Lehmann's and Ritz's bounds from two functions for a well between two plateaus

(a) A particle on the line has H = −d²/dx² + V with V = 12 tanh⁴x − 2 tanh³x (ħ²/2m = 1). E₀ < E₁ < … are its levels. Enclose E₀ and E₁ with 2 × 2 matrices.
(b) As in (a), with V = 20 tanh⁴x − 2 tanh³x.

Bounds, including those on roots, are rounded outwards (lower ones down, upper ones up). Percentage gaps come from the rounded numbers as printed.

(a) Put t = tanh x ∈ (−1, 1), so that t′ = 1 − t² and V = 12t⁴ − 2t³, which tends to 14 on the left and 10 on the right.

Let E₂ mean the edge of the continuum if there is no third level. The Rosen–Morse potential V₀ = 130t²/9 − 10t/9 has levels eₙ = 130/9 − (10/3 − n)² − (25/81)/(10/3 − n)² while 10/3 − n > √5/3, and a continuum from 40/3. Since
  V − V₀ + 23/5 = 12t⁴ − 2t³ − 130t²/9 + 10t/9 + 23/5 = 12(t² − t/12 − 3/5)² + (1 − t)(23t/180 + 13/60) + 19/300 ≥ 0
min–max gives E₂ ≥ 1799/144 − 23/5 = 5683/720 > 31/4.

Put K = H − 31/4, and take χ₁ = φ = e^(x/2) sech²x and χ₂ = tφ. Then Kχ₁ = (12t⁴ − 2t³ − 6t² + 2t − 6)φ and Kχ₂ = (12t⁵ − 2t⁴ − 12t³ + 3t² − 1)φ. Averaging over the normalized φ², (n + 4)⟨tⁿ⁺¹⟩ = n⟨tⁿ⁻¹⟩ + ⟨tⁿ⟩, so ⟨t⟩ = 1/4, ⟨t²⟩ = 1/4, ⟨t³⟩ = 1/8, ⟨t⁴⟩ = 1/8, ⟨t⁵⟩ = 5/64, ⟨t⁶⟩ = 5/64, ⟨t⁷⟩ = 7/128, ⟨t⁸⟩ = 7/128, ⟨t⁹⟩ = 21/512 and ⟨t¹⁰⟩ = 21/512. Then
  A₁₁ = (χ₁, Kχ₁) = ⟨12t⁴ − 2t³ − 6t² + 2t − 6⟩ = 3/2 − 1/4 − 3/2 + 1/2 − 6 = −23/4
  A₁₂ = (χ₁, Kχ₂) = ⟨12t⁵ − 2t⁴ − 12t³ + 3t² − 1⟩ = 15/16 − 1/4 − 3/2 + 3/4 − 1 = −17/16
  A₂₂ = (χ₂, Kχ₂) = ⟨12t⁶ − 2t⁵ − 12t⁴ + 3t³ − t⟩ = 15/16 − 5/32 − 3/2 + 3/8 − 1/4 = −19/32
  B₁₁ = (Kχ₁, Kχ₁) = ⟨144t⁸ − 48t⁷ − 140t⁶ + 72t⁵ − 116t⁴ + 76t² − 24t + 36⟩ = 63/8 − 21/8 − 175/16 + 45/8 − 29/2 + 19 − 6 + 36 = 551/16
  B₁₂ = (Kχ₁, Kχ₂) = ⟨144t⁹ − 48t⁸ − 212t⁷ + 96t⁶ − 10t⁵ − 42t⁴ + 80t³ − 12t² − 2t + 6⟩ = 189/32 − 21/8 − 371/32 + 15/2 − 25/32 − 21/4 + 10 − 3 − 1/2 + 6 = 181/32
  B₂₂ = (Kχ₂, Kχ₂) = ⟨144t¹⁰ − 48t⁹ − 284t⁸ + 120t⁷ + 132t⁶ − 96t⁵ + 13t⁴ + 24t³ − 6t² + 1⟩ = 189/32 − 63/32 − 497/32 + 105/16 + 165/16 − 15/2 + 13/8 + 3 − 3/2 + 1 = 61/32
and the overlaps are S = [[1, 1/4], [1/4, 1/4]]. A is negative definite, with determinant 585/256.

Write E = 31/4 − s. Ritz's det(A + sS) = 0 is 16s² − 128s + 195 = 0, with roots of at least 5.952 and 2.047. Lehmann's det(B + sA) = 0 is 260s² − 2206s + 3829 = 0, with roots of at most 6.051 and 2.434. The latter is Ritz's method for 1/K on the vectors Kχ, and gives lower bounds on E₀ and E₁, since K has no third negative level.

So 1.699 ≤ E₀ ≤ 1.798 and 5.316 ≤ E₁ ≤ 5.703, gaps of 2.6% and 10% of the numerical spacing. The uncertified numerical values are 1.7409 and 5.5795.

(b) Put t = tanh x ∈ (−1, 1), so that t′ = 1 − t² and V = 20t⁴ − 2t³, which tends to 22 on the left and 18 on the right.

The Rosen–Morse potential V₀ = 20t² − t has levels eₙ = 20 − (4 − n)² − (1/4)/(4 − n)² while 4 − n > √2/2, and a continuum from 19. Since
  V − V₀ + 101/20 = 20t⁴ − 2t³ − 20t² + t + 101/20 = 20(t² − t/20 − 1/2)² + (1/20)(t + 1)(1 − t) ≥ 0
min–max gives E₂ ≥ 255/16 − 101/20 = 871/80 > 32/3.

Put K = H − 32/3, and take χ₁ = φ = e^(x/2) sech³x and χ₂ = tφ. Then Kχ₁ = (20t⁴ − 2t³ − 12t² + 3t − 95/12)φ and Kχ₂ = (20t⁵ − 2t⁴ − 20t³ + 4t² + t/12 − 1)φ. Averaging over the normalized φ², (n + 6)⟨tⁿ⁺¹⟩ = n⟨tⁿ⁻¹⟩ + ⟨tⁿ⟩, so ⟨t⟩ = 1/6, ⟨t²⟩ = 1/6, ⟨t³⟩ = 1/16, ⟨t⁴⟩ = 1/16, ⟨t⁵⟩ = 1/32, ⟨t⁶⟩ = 1/32, ⟨t⁷⟩ = 7/384, ⟨t⁸⟩ = 7/384, ⟨t⁹⟩ = 3/256 and ⟨t¹⁰⟩ = 3/256. Then
  A₁₁ = (χ₁, Kχ₁) = ⟨20t⁴ − 2t³ − 12t² + 3t − 95/12⟩ = 5/4 − 1/8 − 2 + 1/2 − 95/12 = −199/24
  A₁₂ = (χ₁, Kχ₂) = ⟨20t⁵ − 2t⁴ − 20t³ + 4t² + t/12 − 1⟩ = 5/8 − 1/8 − 5/4 + 2/3 + 1/72 − 1 = −77/72
  A₂₂ = (χ₂, Kχ₂) = ⟨20t⁶ − 2t⁵ − 20t⁴ + 4t³ + t²/12 − t⟩ = 5/8 − 1/16 − 5/4 + 1/4 + 1/72 − 1/6 = −85/144
  B₁₁ = (Kχ₁, Kχ₁) = ⟨400t⁸ − 80t⁷ − 476t⁶ + 168t⁵ − 554t⁴/3 − 121t³/3 + 199t² − 95t/2 + 9025/144⟩ = 175/24 − 35/24 − 119/8 + 21/4 − 277/24 − 121/48 + 199/6 − 95/12 + 9025/144 = 5045/72
  B₁₂ = (Kχ₁, Kχ₂) = ⟨400t⁹ − 80t⁸ − 636t⁷ + 204t⁶ + 208t⁵/3 − 337t⁴/3 + 514t³/3 − 233t²/12 − 527t/144 + 95/12⟩ = 75/16 − 35/24 − 371/32 + 51/8 + 13/6 − 337/48 + 257/24 − 233/72 − 527/864 + 95/12 = 857/108
  B₂₂ = (Kχ₂, Kχ₂) = ⟨400t¹⁰ − 80t⁹ − 796t⁸ + 240t⁷ + 1162t⁶/3 − 601t⁵/3 + 50t⁴/3 + 122t³/3 − 1151t²/144 − t/6 + 1⟩ = 75/16 − 15/16 − 1393/96 + 35/8 + 581/48 − 601/96 + 25/24 + 61/24 − 1151/864 − 1/36 + 1 = 2317/864
and the overlaps are S = [[1, 1/6], [1/6, 1/6]]. A is negative definite, with determinant 38887/10368.

Write E = 32/3 − s. Ritz's det(A + sS) = 0 is 1440s² − 16752s + 38887 = 0, with roots of at least 8.429 and 3.203. Lehmann's det(B + sA) = 0 is 699966s² − 8701125s + 23316611 = 0, with roots of at most 8.522 and 3.909.

So 2.144 ≤ E₀ ≤ 2.238 and 6.757 ≤ E₁ ≤ 7.464, gaps of 1.9% and 14% of the numerical spacing. The uncertified numerical values are 2.1987 and 7.2320.